Weighted Anderson clusters for the spin-(½, 3/2, ½) Heisenberg three-leg ladder

Each cell n ∈ ℤ has spins aₙ, bₙ and cₙ of lengths ½, 3/2 and ½ (ħ = 1), and

H = Σₙ [aₙ·aₙ₊₁ + bₙ·bₙ₊₁ + cₙ·cₙ₊₁ + 2 (aₙ·bₙ + bₙ·cₙ)].

Bound the ground-state energy per cell, e, by sharing each coupling among its copies in a finite cluster, equally and then optimally.

Gaps and percentage ranges come from the printed, rounded bounds, and the ranges are rounded outwards (lower ends down, upper ends up).

If the translates of K add up to H, then e is at least K's lowest level. All bounds are verified and rounded outwards. On the consecutive sites b₁, c₁, a₂, b₂, c₂, a₃ (written b₁…a₃), equal shares give

K = a₂·a₃ + b₁·b₂ + c₁·c₂ + 2 a₂·b₂ + b₁·c₁ + b₂·c₂.

The lowest sectors of K begin at −8.1963 for total spin 0 (6 multiplets), −7.842 for 1 (14), −6.254 for 2 (15) and −3.573 for 3 (11). So e ≥ −8.197.

The lowest multiplet has ⟨b₁·c₁⟩ = −1.12 and ⟨b₂·c₂⟩ = −1.03. To first order, moving part of a positive coupling to a copy with a higher mean raises the level. Optimizing and rounding gives

K = a₂·a₃ + b₁·b₂ + c₁·c₂ + 2 a₂·b₂ + 2 b₂·c₂.

The lowest sectors of K begin at −8.156 for total spin 0, −7.891 for 1, −7.313 for 2 and −4.773 for 3. The lowest is a root of 64λ³ + 816λ² + 2508λ + 897. So e ≥ −8.156.

Matrix-product states of bond dimension χ give e ≤ −6.865 (χ = 2), −7.081 (χ = 4), −7.187 (χ = 8), −7.214 (χ = 16), −7.224 (χ = 32) and −7.226 (χ = 48). For 8 of the 15 clusters tried, picked by their results, the table has the lower bound with equal shares, that level's total spin, and the bound with optimized shares. A gap is the distance to −7.226 as a fraction of |e| ≈ 7.226.

cluster | spins | states | equal shares | total spin | gap | optimized | gap | time
a₁…c₂ | 6 | 256 | −8.156 | 0 | 13% | −8.156 | 13% | 0.02 s
b₁…b₃ | 7 | 1024 | −7.624 | 3/2 | 5.5% | −7.561 | 4.6% | 0.04 s
c₁…a₄ | 8 | 1024 | −7.944 | 0 | 9.9% | −7.926 | 9.7% | 0.1 s
a₁…b₃ | 8 | 2048 | −7.605 | 1 | 5.2% | −7.517 | 4.0% | 0.1 s
b₁…c₃ | 8 | 2048 | −7.605 | 1 | 5.2% | −7.517 | 4.0% | 0.1 s
b₁…a₄ | 9 | 4096 | −7.545 | 3/2 | 4.4% | −7.470 | 3.4% | 0.3 s
b₁…b₄ | 10 | 16384 | −7.614 | 0 | 5.4% | −7.453 | 3.1% | 2 s
c₁…a₅ | 11 | 16384 | −7.505 | 3/2 | 3.9% | −7.436 | 2.9% | 2 s

So −7.436 ≤ e ≤ −7.226. The lower bound comes from the row c₁…a₅, whose shares are listed below. Optimized, b₁…a₄ already beats the −7.505 of eleven spins with equal shares. On a₁…b₃ optimizing gains 0.088. With the rest kept equal, reweighting aₙ·aₙ₊₁ and bₙ·bₙ₊₁ alone recovers 2% of the unrounded gain; aₙ·bₙ and bₙ·cₙ alone, 99.7% (separate gains need not add up).

On c₁…a₅, the rounded shares below, listed from left to right, prove e ≥ −7.436. At the optimum, some state of the lowest level gives all copies of a term one mean. The means are uncertified.

term | copies' means at equal shares | new shares | common mean at the optimum | trial state
aₙ·aₙ₊₁ | −0.29, −0.28, −0.25 | 0.26, 0.45, 0.29 | −0.272 | −0.257
bₙ·bₙ₊₁ | −2.58, −2.58 | 0.5, 0.5 | −2.503 | −2.313
cₙ·cₙ₊₁ | −0.25, −0.28, −0.29 | 0.29, 0.45, 0.26 | −0.272 | −0.257
aₙ·bₙ | −1.15, −1.02, −1.11 | 0.25, 1.27, 0.48 | −1.097 | −1.100
bₙ·cₙ | −1.11, −1.02, −1.15 | 0.48, 1.27, 0.25 | −1.097 | −1.100

The classical energy is −5.75, so fluctuations deepen it by 25.6 to 29.4%. Linear spin-wave theory gives −7.0910, above [−7.436, −7.226].

With coupling J on aₙ·bₙ and bₙ·cₙ, the cluster b₁…a₃ has these rounded best shares. The upper bounds use χ ≤ 16.

J | equal-share bound | shares of bₙ·cₙ | e ≥ | e ≤
0.5 | −5.502 | 0, 0.5 | −5.5 | −4.257
1 | −6.200 | 0, 1 | −6.188 | −5.136
3 | −10.454 | 0, 3 | −10.404 | −9.486
4 | −12.808 | 0, 4 | −12.758 | −11.848